O(3) quantum rotors on the star lattice

Each site of the infinite star lattice (the 3.12.12 tiling, whose triangles are joined by link bonds) has a unit vector n with 3 components, whose squared angular momentum L² has levels l(l + 1). A site has 2 triangle bonds and 1 link bond.
H = ½ Σ L_i² − 2 Σ_triangle n_i·n_j − Σ_link n_i·n_j.
Bound the ground-state energy per site, e.

Bounds are rounded outwards (lower ones down, upper ones up). Gaps come from the printed bounds.

Write the coupling as −(5/2)n·γn, where the matrix γ has 0.4 on triangle bonds and 0.2 on link bonds. Then −1 ≤ γ ≤ 1, and dropping L² gives e ≥ −5/2. Next give each bond the share |γ_ij| of its ends' kinetic energy. Its ground state is rotation invariant, and there it is |γ_ij| times the pendulum L² − 5 cos θ, with cos θ = n_i·n_j, which is tridiagonal on the zonal harmonics C_l, since cos θ C_l = ((l + 1)C_(l+1) + l C_(l−1))/(2l + 1). Its off-diagonal entries are negative, so putting any positive numbers in place of the C_l bounds it by the least ratio of a row's value to its C_l. Successive ratios C_l/C_(l−1) = 0.473, 0.253, 0.153, 0.114, 1, 1, … give at least −2.367. The shares add up to ½ per site, so e ≥ −1.184.

Completing a square gives L_i² ≥ div F_i − F_i² for any tangent field F_i. For a matrix B = b(γ), let F_i be the part of (Bn)_i tangent to the sphere, and s = n_i·(Bn)_i. Then L_i² ≥ 2(B_ii − s) + s² − (Bn)_i², and s² − 2s ≥ −1. What is left of H is a quadratic form in unit vectors, which its extreme eigenvalue bounds, so
e ≥ tr b − 1/2 − ½ max(b² + 5γ),
with the trace taken per site and the maximum over −1 ≤ γ ≤ 1. Closed walks, with steps u = 0.4 and v = 0.2, give tr γ² = 2u² + v² = 0.36, tr γ³ = 2u³ = 0.128, tr γ⁴ = 6u⁴ + 8u²v² + v⁴ = 0.2064, tr γ⁵ = 10u⁵ + 10u³v² = 0.128 and tr γ⁶ = 22u⁶ + 48u⁴v² + 18u²v⁴ + v⁶ = 0.143936, while tr γ = 0.
b = 1.89 − 1.32γ has tr b = 1.89 and b² + 5γ = 3.5721 + 0.0104γ + 1.7424γ² ≤ 5.325, so e ≥ −1.273.
b = 2.22 − 1.33γ − 0.53γ² has tr b = 2.0292 and b² + 5γ = 4.9284 − 0.9052γ − 0.5843γ² + 1.4098γ³ + 0.2809γ⁴ ≤ 5.13, so e ≥ −1.036.
b = 2.26 − 1.17γ − 0.49γ² − 0.24γ³ has tr b = 2.05288 and b² + 5γ = 5.1076 − 0.2884γ − 0.8459γ² + 0.0618γ³ + 0.8017γ⁴ + 0.2352γ⁵ + 0.0576γ⁶ ≤ 5.133, so e ≥ −1.014.
The spherical model's b = √(5 − 5γ) has tr b ≥ 2.0615 by Gauss quadrature, so e ≥ −0.939, which is the spin-wave energy less 1/2.

From above, independent rotors with |ψ|² = exp(κ cos θ) have ⟨cos θ⟩ = m(κ) = coth κ − 1/κ and energy ¼κm − (5/2)m². At κ = 3.8, m = 0.73784 and e ≤ −0.660. The bound from a Jastrow state, |ψ|² = exp(−0.61 × potential energy), is only −0.423. If |ψ|² is the distribution of the directions of correlated Gaussian vectors, the bound is only −0.569.

The table collects the lower bounds, by the degree of b. Gaps to −0.660 are relative to the best trial state's |e|, 0.660.
method | e ≥ | gap | seconds
single bonds | −1.184 | 79% | –
degree 1 | −1.273 | 93% | 0.003
degree 2 | −1.036 | 57% | 0.003
degree 3 | −1.014 | 54% | 0.004
degree 5 | −0.965 | 46% | 0.01
degree 8 | −0.947 | 43% | 0.04
square root | −0.939 | 42% | 0.04
So −0.939 ≤ e ≤ −0.660. Second-order perturbation theory gives −(4 + 1/2 × 1)/6 ≈ −0.750, which isn't excluded. Spin waves give −5/2 + 2.062 ≈ −0.44, above a trial state.

With the coupling scaled, and the better lower bound's gap relative to the size of the upper bound:
factor | e ≥ (bonds) | e ≥ (square root) | e ≤ | state | gap
1/8 | −0.0319 | −0.0192 | −0.0114 | Jastrow | 68%
1/4 | −0.121 | −0.079 | −0.042 | Jastrow | 88%
1/2 | −0.408 | −0.293 | −0.153 | Gaussian | 92%
2 | −3.03 | −2.59 | −2.22 | product | 17%
4 | −7.10 | −6.38 | −5.91 | product | 8.0%
16 | −33.96 | −32.26 | −31.43 | product | 2.6%